One qubit and two modes with transverse coupling

With Pauli matrices X, Y, Z and untruncated oscillators a and b, in units of a's quantum,
H = 0.5Z + a†a + 1.5b†b + X(a + a†) + 0.8X(b + b†).
Bound the ground energy E from below, by sums of squares and by constraints on the ground state's moments.

Bounds are rounded outwards (lower ones down, upper ones up). Gaps and percentages come from the printed numbers, unless stated otherwise.

H is real and commutes with Z(−1)^(a†a + b†b). A Ritz state with up to 12 quanta gives E ≤ −1.52272280, which is S ≈ 1.02 below the uncoupled level at −0.500. Dropping the squares A†A with A = X + a and 1.5A†A with A = (8/15)X + b leaves −107/75 + 0.5Z, so E ≥ −1.9267, a gap of 0.40 S.

Any other squares A†A may be dropped too, if what remains acts on the qubit alone. Letting A combine a, a†, b, b† and qubit operators of the same symmetry gives −1.6414, closing 71% of that gap. Further terms in A, the best pair first:
Za and Za†: −1.5707, 88% closed (in their place, the pair with Zb would reach about −1.6031).
Zb and Zb†: −1.5628, 90% closed.

Pruned and rounded, such a certificate is H = R + Σ Qᵢⱼvᵢ†vⱼ, with Q positive semidefinite and given by its lower triangle:
v = (X, iY, a, a†, b, b†, Za, Za†),
Q = [0.891; −0.275, 0.618; 0.397, −0.023, 0.455; 0.039, −0.057, −0.015, 0.022; 0.755, −0.06, −0.018, 0.001, 1.483; 0.045, −0.06, −0.001, 0.018, 0, 0.017; −0.076, 0.495, 0.025, −0.012, 0.022, −0.02, 0.491; −0.042, 0.069, 0.012, −0.025, 0.02, −0.022, 0.015, 0.032].
Expanding reproduces H's terms with oscillators, for example:
Xa: 0.397 + 0.039 + 0.495 + 0.069 = 1
Xb: 0.755 + 0.045 = 0.8
a†a: 0.455 + 0.022 + 0.491 + 0.032 = 1
b†b: 1.483 + 0.017 = 1.5
iYa: 0.076 − 0.042 + 0.023 − 0.057 = 0
iYb: 0.06 − 0.06 = 0
a²: −0.015 + 0.015 = 0
ab: −0.001 + 0.001 = 0
b†a: −0.018 + 0.018 = 0
Za²: 0.012 − 0.012 = 0
What remains is R = −1.58, so E ≥ −1.58. This short version closes 86% of the first gap.

Allowing every A that is linear in the oscillators is the same as minimizing ⟨H⟩ over moments of degree 2 with all ⟨A†A⟩ ≥ 0, and gives −1.5628. An eigenstate also has ⟨[H, O]⟩ = 0, which that optimum violates. Of the most violated cases, these four gain most, with shares from unrounded bounds:
[H, Xa] = −1 − Xa + iYa has the mean 0.088. Imposed alone, it closes 17% of what is left.
[H, Xb] = −0.8 − 1.5Xb + iYb has the mean 0.049. Imposed alone, it closes 3.2% of what is left.
[H, iYa] = −Z + Xa − iYa − 2(Za² + Za†a) − 1.6(Zab + Zb†a) has the mean 0.089. Imposed alone, it closes under 1% of what is left.
[H, iYb] = −0.8Z + Xb − 1.5iYb − 2(Zab + Za†b) − 1.6(Zb² + Zb†b) has the mean 0.048. Imposed alone, it closes under 1% of what is left.
A ground state has ⟨O†[H, O]⟩ ≥ 0 as well, since O cannot lower its energy. The cases that limit the fourth moments are
O = a²: ⟨2Xa†²a + 2a†²a²⟩ ≤ 0.
O = ab: ⟨0.8Xa†b†a + Xa†b†b + 2.5a†b†ab⟩ ≤ 0.
O = b²: ⟨1.6Xb†²b + 3b†²b²⟩ ≤ 0.

In the table O runs over the products whose commutator fits the degree, and ⟨Oᵢ†[H, Oⱼ]⟩ is a positive matrix.
constraints | moments | lower bound | gap/S | time
degree 2: squares | 17 | −1.5628 | 0.039 | 8 ms
and [H, O] | 17 | −1.5431 | 0.020 | 10 ms
and O†[H, O] | 17 | −1.5431 | 0.020 | 20 ms
degree 4: squares alone | 75 | −1.5628 | 0.039 | 30 ms
and O†[H, O] for O = a², ab, b² | 75 | −1.5281 | 0.0053 | 30 ms
and [H, O] | 75 | −1.5248 | 0.0020 | 30 ms
and O†[H, O] | 75 | −1.52272290 | 9.8e-8 | 80 ms
Squares of degree 4 alone gain nothing, as their quartic terms cannot cancel. The solver's residuals are bounded with the ground state's ‖aᵏψ‖ ≤ 1 and ‖bᵏψ‖ ≤ (8/15)ᵏ, which follow from taking those powers for O. Maximizing ⟨H⟩ under the last row's constraints gives E ≤ −1.5227178 with no trial state.

With ⟨H⟩ held below the Ritz bound, the sixth row encloses these moments of the equal mixture of ground states:
moment | first row's optimum (uncertified) | proved
⟨Z⟩ | −0.356 | [−0.32, −0.30]
⟨Xa⟩ | −0.905 | [−0.879, −0.870]
⟨Xb⟩ | −0.495 | [−0.484, −0.480]
⟨a²⟩ | 0.905 | [0.870, 0.879]
⟨a†a⟩ | 0.842 | [0.78, 0.81]
⟨b†b⟩ | 0.250 | [0.237, 0.241]